Quantum bond vibrations in a C₈H₈ skeleton with one five-membered ring

In a Su–Schrieffer–Heeger model without Coulomb terms, 8 π electrons in all, each of spin ½, move on 8 carbon atoms, bonded along 1–2–3–4–5–6–2, 5–7–8. The one-electron matrix h has −t on each of the 8 bonds, and each t is the coordinate of its own untruncated oscillator, with the potential (t − 1)²/κ and the quantum ω. In units of an unstrained bond's hopping, κ = 0.4 and ω = 0.1. Enclose the ground energy E, counted from the free oscillators' zero-point energy.

Bounds are rounded outwards (lower ones down, upper ones up), and both terms of a bond's energy are rounded so as to lower it. The tables' gaps come from the printed numbers.

At t = 1, det(x + h) = x⁸ − 8x⁶ + 18x⁴ − 2x³ − 11x² + 2x + 1. The occupied Hückel levels are −2.225, −1.423, −0.806, −0.501, which give −9.910. A Lewis structure that doubles 1–2, 3–4, 5–6, 7–8, at t = 1.4, gives E ≤ −4·2.4 = −9.6.

At any geometry the electrons' energy is at least −tr|X|, with X = h − μ, and tr|X| ≤ tr(A + XA⁻¹X)/2 for every matrix A > 0. That is quadratic in the t's, so H lies above a set of softened harmonic oscillators. For μ = 0 and a diagonal A, each atom adds −A/2. A bond gains −ct², with c the mean of 1/A on its two atoms, and its ground energy is −c/(1 − κc) + (ω/2)(√(1 − κc) − 1).
A = 1.8, as in McClelland's bound, gives E ≥ −8·0.9 − 8(0.7143 + 0.006) = −12.9624. Better, take A = 1.3 on the two atoms with one bond, 1.8 on the four atoms with two bonds and 2.2 on the two atoms with three bonds:
one bond of type 1–2: c = 155/234, 1 − κc = 86/117, energy −0.9012 − 0.0072
one bond of type 1–3: c = 175/286, 1 − κc = 108/143, energy −0.8102 − 0.0066
one bond of type 2–2: c = 5/9, 1 − κc = 7/9, energy −0.7143 − 0.006
five bonds of type 2–3: c = 50/99, 1 − κc = 79/99, energy −0.633 − 0.0054
So E ≥ −(2·1.3 + 4·1.8 + 2·2.2)/2 − 1·0.9084 − 1·0.8168 − 1·0.7203 − 5·0.6384 = −12.7375.

From above, relaxing the bonds to t = 1 + κp, with p the bond order, moves the levels to −2.73, −1.78, −1.08, −0.72, at an elastic cost of 1.370. From the unrounded levels, that determinant gives E ≤ −11.259, and mixing in states with one phonon and one electron–hole pair gives E ≤ −11.274 (20 ms). The unrounded levels' HOMO–LUMO gap goes from 0.737 to 1.096. The tables give upper minus lower bound relative to the upper bound's gain over Hückel, here 1.364. The choice A = |X|, with μ at the Fermi level, makes the inequality exact at one geometry. At the relaxed one its diagonal is 1.11, 2.01, 1.56, 1.60, 1.92, 1.47, 1.70, 1.25. The first two rows are worked above, and each later bound is a separate certificate with a full matrix A.
A | E ≥ | gap
a number | −12.9624 | 124%
by number of bonds | −12.7375 | 107%
|X| with every t ≈ 1.25 | −11.417 | 10%
|X| at the relaxed geometry | −11.336 | 4.5%
optimized (30 ms) | −11.335 | 4.5%

At the relaxed geometry the comparison potential touches the true one and is convex, so for classical nuclei that geometry is the global minimum (to 10⁻⁶ in energy). The optimized A leaves frequencies of 0.73, 0.76, 0.77, 0.79, 0.83, 0.86, 0.89, 0.90 times ω. Against the determinant it loses 0.076, 1.0% of that in the potential's minimum and 99.0% in zero-point energy, while the phonon admixture gains 0.015. Uncertified:
bonds | Hückel p | relaxed t | mean t in the lower bound
1–2 | 0.75 | 1.32 | 1.32
2–3 | 0.44 | 1.16 | 1.16
2–6, 4–5 | 0.47 | 1.17 | 1.17
3–4 | 0.80 | 1.33 | 1.33
5–6 | 0.71 | 1.30 | 1.30
5–7 | 0.42 | 1.15 | 1.15
7–8 | 0.90 | 1.37 | 1.37

one change | range of relaxed t | E ≥, relaxed A | E ≥, optimized A | E ≤ | gap
ω = 0.03 | as above | −11.283 | −11.283 | −11.264 | 1.4%
ω = 0.3 | as above | −11.488 | −11.480 | −11.302 | 13%
ω = 0.5 | as above | −11.640 | −11.620 | −11.325 | 21%
ω = 1 | as above | −12.019 | −11.952 | −11.372 | 40%
κ = 0.1 | 1.04 to 1.09 | −10.266 | −10.266 | −10.248 | 5.3%
κ = 0.2 | 1.08 to 1.18 | −10.622 | −10.621 | −10.588 | 4.9%
κ = 0.3 | 1.12 to 1.27 | −10.978 | −10.978 | −10.930 | 4.7%
κ = 1.2 | 1.37 to 2.14 | −14.241 | −14.238 | −14.108 | 3.1%
κ = 1.5 | 1.43 to 2.44 | −15.353 | −15.350 | −15.203 | 2.8%